Weighted clusters for the spin-1/2 J–Q model on the frustrated bilayer square-octagon lattice, J = (1, 1, 1, 1, 1), Q = 0.5

Spins 1/2 sit on the infinite frustrated bilayer square-octagon lattice. Its 2D cell has eight sites (A1 to A8), and A5(0,−1) is A5 shifted by (0,−1) cells. Each cell's 28 bonds form five symmetry classes:
class 1, J₁ = 1: A1–A2, A1–A8, A2–A5, A3–A4, A3–A7, A4–A6, A5–A8, A6–A7 (in a layer, making squares)
class 2, J₂ = 1: A1–A5(0,−1), A2–A8(−1,0), A3–A6(−1,0), A4–A7(0,1) (in a layer, making dimers)
class 3, J₃ = 1: A1–A7, A2–A3, A4–A5, A6–A8 (rungs, making dimers)
class 4, J₄ = 1: A1–A3, A1–A6, A2–A4, A2–A7, A3–A5, A4–A8, A5–A6, A7–A8 (diagonals between the layers, making squares)
class 5, J₅ = 1: A1–A4(0,−1), A2–A6(−1,0), A3–A8(−1,0), A5–A7(0,1) (diagonals between the layers, making dimers)
H = Σ J Sᵢ·Sⱼ − Q Σ R counts each bond once, with Q = 0.5 and ħ = 1. Each cell has a term R on the rings A1–A2–A4–A6, A1–A3–A4–A8, A2–A5–A6–A7 and A3–A5–A8–A7. On a ring 1–2–3–4, R = Π₁₂Π₃₄ + Π₁₄Π₂₃, with the singlet projector Πᵢⱼ = 1/4 − Sᵢ·Sⱼ. Bound the ground-state energy per site, e.

Bounds are rounded outwards (lower ones down, upper ones up). Gaps and percentages come from the printed numbers.

Let c₁, c₂, c₃, c₄, c₅ be the means of ⟨S·S⟩ over each class and r that of ⟨R⟩ over the rings. Then e = c₁ + 0.5 c₂ + 0.5 c₃ + c₄ + 0.5 c₅ − 0.25 r. One bond has S·S = −3/4, 1/4 at total spin 0, 1, with levels −0.75, 0.25. R lies between 0 and 3/2. Term by term, e ≥ −4 × 0.75 = −3.0000.

Any state bounds e from above. These repeat a unit along the given cell vectors, perhaps with commuting or disjoint gates on top, so that interval arithmetic can evaluate them on the infinite lattice.
optimized unit | repeated by | e ≤
16 unentangled spins | (1,1) (1,−1) | −0.75 + 10⁻⁶
one 16-site cluster | (1,1) (1,−1) | −0.9299
one 16-site cluster joined by three 4-site gates | (1,1) (1,−1) | −0.9615

For Anderson's cluster bound, spread one cell's total couplings, 8 for c₁, 4 for c₂, 4 for c₃, 8 for c₄, 4 for c₅ and −2 for r, over the matching terms in a cluster, to make an operator W. Averaged over its symmetry copies, ⟨W⟩ = 8e in the ground state, so e ≥ λ/8 for its lowest eigenvalue λ. The weights can be tuned, and other terms added with weights that cancel over equivalent places, since neither changes that average. These are five of 38 clusters tried with tuned weights, each the best trade-off of bound and simplicity in its size range, except IV, picked as a weaker contrast:
I, A1 with six of its seven neighbours and two further sites: A1, A2, A8, A5, A3, A6, A4, A5(0,−1), A4(0,−1)
II, A1 with its seven neighbours and three further sites: A1, A5(0,−1), A7, A4(0,−1), A2, A8, A5, A4, A3, A6, A1(0,1)
III, a class-3 bond with its six neighbours and four further sites: A1, A7, A4(0,−1), A5(0,−1), A2, A3, A6, A8, A4, A5, A1(0,1), A7(0,1)
IV, a class-4 square with eight of its twelve neighbours: A1, A3, A5, A6, A2, A4, A7, A8, A1(0,1), A3(1,0), A5(0,−1), A6(−1,0)
V, a class-1 square with its twelve neighbours: A1, A2, A5, A8, A3, A4, A6, A7, A1(0,1), A2(1,0), A5(0,−1), A8(−1,0), A3(1,0), A4(0,−1), A6(−1,0), A7(0,1)

The table has certified lower bounds on e, with the number of free weights in brackets. The gap is from a row's best bound to the best trial state's energy, relative to 0.9303, that state's depth below the infinite-temperature energy −0.03125.
cluster | sites | bonds by class | equal weights | tuned weights | added pair terms | added four-site terms | gap | seconds
I | 9 | 6+1+4+6+1 | −1.1336 | −1.0615 (6) | −1.0613 (13) | −1.0589 (84) | 10% | 0.9
II | 11 | 8+3+5+8+3 | −1.0666 | −1.0539 (14) | −1.0356 (27) | not run | 8.0% | 0.7
III | 12 | 8+4+6+8+4 | −1.0406 | −1.0404 (2) | −1.0305 (4) | −1.0305 (20) | 7.4% | 0.8
IV | 12 | 8+4+4+8+4 | −1.1006 | −1.1006 (1) | −1.1006 (2) | −1.1006 (14) | 15% | 0.3
V | 16 | 8+8+8+8+8 | −1.0952 | −1.0304 (1) | none free | not run | 7.4% | 5
On V, tuned weights close 48% of the gap from −1.0952 and added pair terms none. The 11 sites of II beat the 12 of IV by 0.065.

Number the sites of V from 1 to 16. Each row's terms share its weight evenly.
for | terms | equal weight | mean in a ground state of that W | tuned weight
c₁ | 1–2, 1–4, 2–3, 3–4, 5–6, 5–8, 6–7, 7–8 | 8 | −0.369 | 8
c₂ | 1–11, 2–12, 3–9, 4–10, 5–15, 6–16, 7–13, 8–14 | 4 | 0.000 | 4
c₃ | 1–8, 2–5, 3–6, 4–7 | 2 | 0.237 | 2.53
c₃ | 9–16, 10–13, 11–14, 12–15 | 2 | −0.750 | 1.47
c₄ | 1–5, 1–7, 2–6, 2–8, 3–5, 3–7, 4–6, 4–8 | 8 | −0.369 | 8
c₅ | 1–14, 2–15, 3–16, 4–13, 5–12, 6–9, 7–10, 8–11 | 4 | 0.000 | 4
r | 1–2–6–7, 1–5–6–4, 2–3–7–8, 5–3–4–8 | −2 | 0.916 | −2
Equal weights let c₃ be −0.750 on 9–16 but 0.237 on the equivalent 1–8. Tuning gives these two terms the weights 0.37 and 0.63, and both means become 0.244 in a mixture of the tuned W's lowest states. For total Sᶻ = 0, 1, 2, 3, 4, W's lowest levels are −8.2429, −8.1494, −7.9824, −7.6179, −7.0718, and no other sector goes below the least of them. With these rounded weights, interval Cholesky factorization proves W ≥ −8.2429, so e ≥ −1.0304.

So −1.0304 ≤ e ≤ −0.9615, which is 0.2115 to 0.2804 below the unentangled state's −0.75. Diagonalizing 16 sites with periods (1,1) (1,−1) gives an uncertified −1.0301.
uncertified mean | optimum of cluster V | best trial state | difference × coefficient in e
c₁ | −0.3358 | −0.3247 | 0.0111
c₂ | −0.2894 | −0.2519 | 0.0188
c₃ | 0.2445 | 0.2449 | 0.0002
c₄ | −0.3358 | −0.3247 | 0.0111
c₅ | −0.2894 | −0.2519 | 0.0188
r | 0.7665 | 0.7304 | 0.0090
The last column adds up to 0.0690, which differs from cluster V's gap of 0.0689 owing to rounding.

Retuning cluster III, without added terms, at other values of Q gives these bounds, beside some of its uncertified means:
Q | e ≥ | r
−0.1 | −0.8271 | 0.66
0.1 | −0.8948 | 0.70
0.3 | −0.9660 | 0.73
0.7 | −1.1178 | 0.79
0.9 | −1.1979 | 0.81
1.3 | −1.3652 | 0.86
Used as a trial state at another Q, the original ground state has energy e + (−0.5 r)(Q − 0.5), which can't be below that row's bound. Since e ≤ −0.9615, Q = 1.3 gives r ≤ (−1.3652 + 0.9615)/(−0.4) ≤ 1.010 and Q = −0.1 gives r ≥ (−0.8271 + 0.9615)/0.3 ≥ 0.448.